Cutting planes from counting electrons and coupling spins: 7 electrons in 6 orbitals of NF⁺ at 2.00 Å

NF⁺, with its nuclei 2.00 Å apart along z. We keep 7 electrons in 6 atom-centred combinations of ROHF/cc-pVDZ orbitals of the doublet, and freeze the other 8. They are 1 = py(F), 2 = px(F), 3 = p(N→F), 4 = p(F→N), 5 = px(N), 6 = py(N).

H = Σ h_pq E_pq + ½ Σ (pq|rs)(E_pq E_rs − δ_qr E_ps), where E_pq = a_p†a_q + b_p†b_q, and a and b annihilate up and down electrons. Our bounds are for this finite model, defined by these rounded integrals, with h_pq = h_qp, (pq|rs) = (qp|rs) = (rs|pq) and all others zero. All energies are in millihartree.
h11 = −4884, h22 = −4886, h33 = −3256, h44 = −4892, h55 = −3071, h66 = −3033, h16 = 9, h25 = −1, h34 = −32
(11|11) = 948, (11|22) = 854, (11|33) = 290, (11|44) = 840, (11|55) = 253, (11|66) = 253, (22|22) = 949, (22|33) = 290, (22|44) = 840, (22|55) = 254, (22|66) = 252, (33|33) = 750, (33|44) = 318, (33|55) = 681, (33|66) = 658, (44|44) = 920, (44|55) = 272, (44|66) = 269, (55|55) = 782, (55|66) = 678, (66|66) = 730
(12|12) = 47, (13|13) = 1, (14|14) = 47, (23|23) = 1, (24|24) = 47, (34|34) = 6, (35|35) = 42, (36|36) = 40, (56|56) = 38
(11|16) = −9, (11|25) = −4, (11|34) = −16, (22|16) = −7, (22|25) = −5, (22|34) = −16, (33|16) = −1, (33|25) = −2, (33|34) = −2, (44|16) = −6, (44|25) = −3, (44|34) = −15, (55|16) = −2, (55|25) = −4, (55|34) = −8, (66|16) = −3, (66|25) = −3, (66|34) = −7
(12|26) = −1, (13|14) = −2, (13|36) = 1, (14|36) = 2, (16|34) = 1, (23|24) = −2, (23|35) = 1, (24|35) = 2, (25|34) = 1, (35|45) = −1, (36|46) = −1

How far can a lower bound on the energy E of the lowest doublet be raised by linear inequalities that can be derived by hand, with no new matrix conditions? The variational 2-RDM (two-electron reduced density matrix) lower bound, or bootstrap, is a semidefinite program. Its unknowns are the one- and two-body moments (expectation values), and it minimizes ⟨H⟩ under conditions that the true state meets. The moments that it finds, the minimizer, need not be those of any state. They can be taken real, and averaged over spin rotations and the changes of orbitals' signs that leave H unchanged. For an open shell, averaging over rotations makes the program smaller but the bound weaker. We start with the sum rules ⟨N⟩ = 7, ⟨E_pq N⟩ = 7⟨E_pq⟩ and ⟨S²⟩ = ¾, and with ⟨O†O⟩ ≥ 0 for every O that removes two electrons (the P condition), adds two (Q) or moves one (G). At each step we try several further conditions, and keep the cheapest that gains at least three quarters as much as the best.

For orbital 1, say, n1 = E11, m1 = 2 − n1, q1 = n1 − 1, S1 is its spin, and s1 projects on single occupation. A configuration lists the number of electrons in each orbital. The upper bound comes from a trial state, here the lowest doublet eigenvector, at −18973.266. Its main configurations, with their weights rounded down, are 120211 51.7%, 221110 23.4%, 121111 20.1%, 222010 2.1%, 220210 1.5%, 210220 0.28%. Numbers are computed in floating point unless they are called proved. Proved bounds are rounded outwards. Unproved energies and gains can be off by 1 in their last digit, as we round them so that they add up. Working uses the printed numbers, an expectation value given without working uses the unrounded moments, and a 0 may be a small number rounded.

Step 1. P, Q and G give −19014.095, which leaves a gap of 40.829. We show a few of the moments, rounded, in units of 10⁻³. We mostly pick ones that differ a lot from the trial state's, or that a test below depends on.
moment | meaning | trial state | minimizer
m2 | holes in px(F) | 7 | 312
s3 | p(N→F) singly occupied | 438 | 714
S2·S5 | spin correlation of px(F) and px(N) | 0 | −200
S3·S4 | spin correlation of p(N→F) and p(F→N) | −299 | −397
S4·S5 | spin correlation of p(F→N) and px(N) | −98 | −182
S4·S6 | spin correlation of p(F→N) and py(N) | −38 | −146
E52 | an electron from px(F) to px(N) | 58 | 238
Against the trial state, the minimizer changes the terms of H that move no electrons by −56.94. Among the others, it saves most on moving an electron from px(F) to px(N) (−8.28).

To find the numbered tests, we scan thousands of simple inequalities at the minimizer, and pick a few that it breaks, favouring short ones with a large estimated gain. For contrast, we sometimes add one that it meets.

(1) While p(F→N) holds one electron, the other orbitals have spin 0 or 1, to make ½ in all. Then S4·S = ½(S² + S4² − (S − S4)²) is ¾ or −¼. So S4·S ≥ −¼ s4.
⟨S4·S⟩ = ⟨¾ s4 + S1·S4 + S2·S4 + S3·S4 + S4·S5 + S4·S6⟩ = ¾(569) + 37 + 26 + (−397) + (−182) + (−146) ≈ −235
⟨¼ s4 + S4·S⟩ = ¼(569) + (−235) ≈ −93, which is impossible. The trial state gives 36. Mixing in 93/129 ≈ 72% of the trial state would repair it, so alone it can close at most that much of the gap.

(2) W = 2 S3·S4 + S4·S5 vanishes unless p(F→N) has an unpaired electron. If only orbital 3 has one too, W ≥ −3/2, and if only 5 has, W ≥ −¾. If both have, W is ¾ in the quartet and −¾ ± ½√3 in the doublets. So, rounding down, W ≥ −(13/8) s4.
⟨(13/8) s4 + 2 S3·S4 + S4·S5⟩ = (13/8)(569) + 2(−397) + (−182) ≈ −51, which is impossible. The trial state gives 15.6. So alone it can close at most 51/66.6 ≈ 77% of the gap.

(3) X = −q3 − q5 − q6, or 3 less the electrons in p(N→F), px(N) and py(N), takes integer values, so X² ≥ X.
⟨X⟩ = ⟨−q3 − q5 − q6⟩ = −(−265) − (−158) − (−244) = 667
⟨X²⟩ = ⟨3 − s3 − s5 − s6 + 2 q3q5 + 2 q3q6 + 2 q5q6⟩ = 3000 − 714 − 834 − 751 + 2(−2) + 2(−11) + 2(−59) = 557
⟨½X(X − 1)⟩ = ½(557) − ½(667) = −55, which is impossible. The trial state gives 16.7. So alone it can close at most 55/71.7 ≈ 77% of the gap.

A condition's cost is its number of Lagrange multipliers: one for an equation or inequality, and r(r + 1)/2 for each spin block with r rows, which makes 2034 for P, Q and G. Its gain is the rise in the bound when we add it and solve again.
condition | cost | gain
(1) alone | 1 | 0.527
(2) alone | 1 | 0.217
(3) alone | 1 | 10.821
(1), (2) and (3) | 3 | 10.991
(1) for every choice of orbitals | 6 | 0.527
(3) for every choice of orbitals | 20 | 10.821
(2) for every choice of orbitals | 120 | 0.281
We keep (3) alone, and the gap falls to 30.008.

Step 2.
moment | meaning | trial state | minimizer
q5 | excess electrons in px(N) | 6 | −122
q5q6 | excess electrons in px(N) times excess electrons in py(N) | −5 | −55
S1·S5 | spin correlation of py(F) and px(N) | −308 | −106
S2·S5 | spin correlation of px(F) and px(N) | 0 | −144
E52 | an electron from px(F) to px(N) | 58 | 235

(4) X = −q5 − q6, or 2 less the electrons in px(N) and py(N), takes integer values, so X² ≥ X.
⟨X⟩ = ⟨−q5 − q6⟩ = −(−122) − (−346) = 468
⟨X²⟩ = ⟨2 − s5 − s6 + 2 q5q6⟩ = 2000 − 863 − 648 + 2(−55) = 379
⟨½X(X − 1)⟩ = ½(379) − ½(468) = −44.5, which is impossible. The trial state gives 2.9.

(5) The spin of py(N) can couple to py(F) only while that holds one electron, and S1·S6 is −¾ in a singlet and ¼ in a triplet. So S1·S6 ≥ −¾ s1.
⟨¾ s1 + S1·S6⟩ = ¾(433) + (−296) = 28.75, so it holds. The trial state gives 141.

condition | cost | gain
(4) alone | 1 | 1.557
(1) alone | 1 | 0.136
(1) for every choice of orbitals | 6 | 0.136
(4) for every choice of orbitals | 15 | 1.557
(5) for every choice of orbitals | 30 | 0.000
We keep (4) alone, and the gap falls to 28.451.

Step 3.
moment | meaning | trial state | minimizer
m2 | holes in px(F) | 7 | 164
q3 | excess electrons in p(N→F) | −515 | −355
s3 | p(N→F) singly occupied | 438 | 576
S1·S5 | spin correlation of py(F) and px(N) | −308 | −112
E52 | an electron from px(F) to px(N) | 58 | 201

(6) X = q3 + q4, the electrons in p(N→F) and p(F→N) less 2, takes integer values, so X² ≥ X.
⟨X⟩ = ⟨q3 + q4⟩ = −355 + 415 = 60
⟨X²⟩ = ⟨2 − s3 − s4 + 2 q3q4⟩ = 2000 − 576 − 545 + 2(−435) = 9
⟨½X(X − 1)⟩ = ½(9) − ½(60) = −25.5, which is impossible. The trial state gives 1.

condition | cost | gain
(6) alone | 1 | 0.606
(1) alone | 1 | 0.062
(1) for every choice of orbitals | 6 | 0.062
(6) for every choice of orbitals | 15 | 0.946
We keep (6) for every choice of orbitals, and the gap falls to 27.505.

One more scan finds no promising inequality that differs much from the earlier tests, so we stop.

Erdahl's T1 condition is ⟨O†O + OO†⟩ ≥ 0 for any sum O of products of three annihilators. The three-body terms cancel. T2 is like T1, but for products of a creator followed by two annihilators. T2′ extends T2 by letting each of its two squares add its own single annihilators, on any of the same orbitals, to O.
These three additions cost 17, and close 33% of the gap. Leaving out each addition in turn would lose 9.747, 0.999 and 0.946. For comparison, P, Q and G would leave 34.093 with all of T1 at a cost of 2695, or 23.981 with all of T2′ at a cost of 30201. On top of all of T2′, our inequalities would still gain 7.521, so it doesn't imply them all.

For the member of the multiplet with Sz = S, which S₊ annihilates, instead of the average over rotations, P, Q and G alone would cost 5772 and leave an energy gap of 31.954.

For the conditions that we kept, the Lagrange multipliers write H as a constant plus terms with nonnegative expectation values (a sum-of-squares certificate, too long to print). Rounding them and the trial state, checking in exact arithmetic and rounding the result outwards proves −19000.772 ≤ E ≤ −18973.266.
Evaluating the certificate in the trial state shows where the remaining gap is, rounded so as to add up: 1.568 in P, 2.766 in Q, 17.802 in G, 5.199 in (3), 0.118 in (4) and 0.052 in (6) for every choice of orbitals.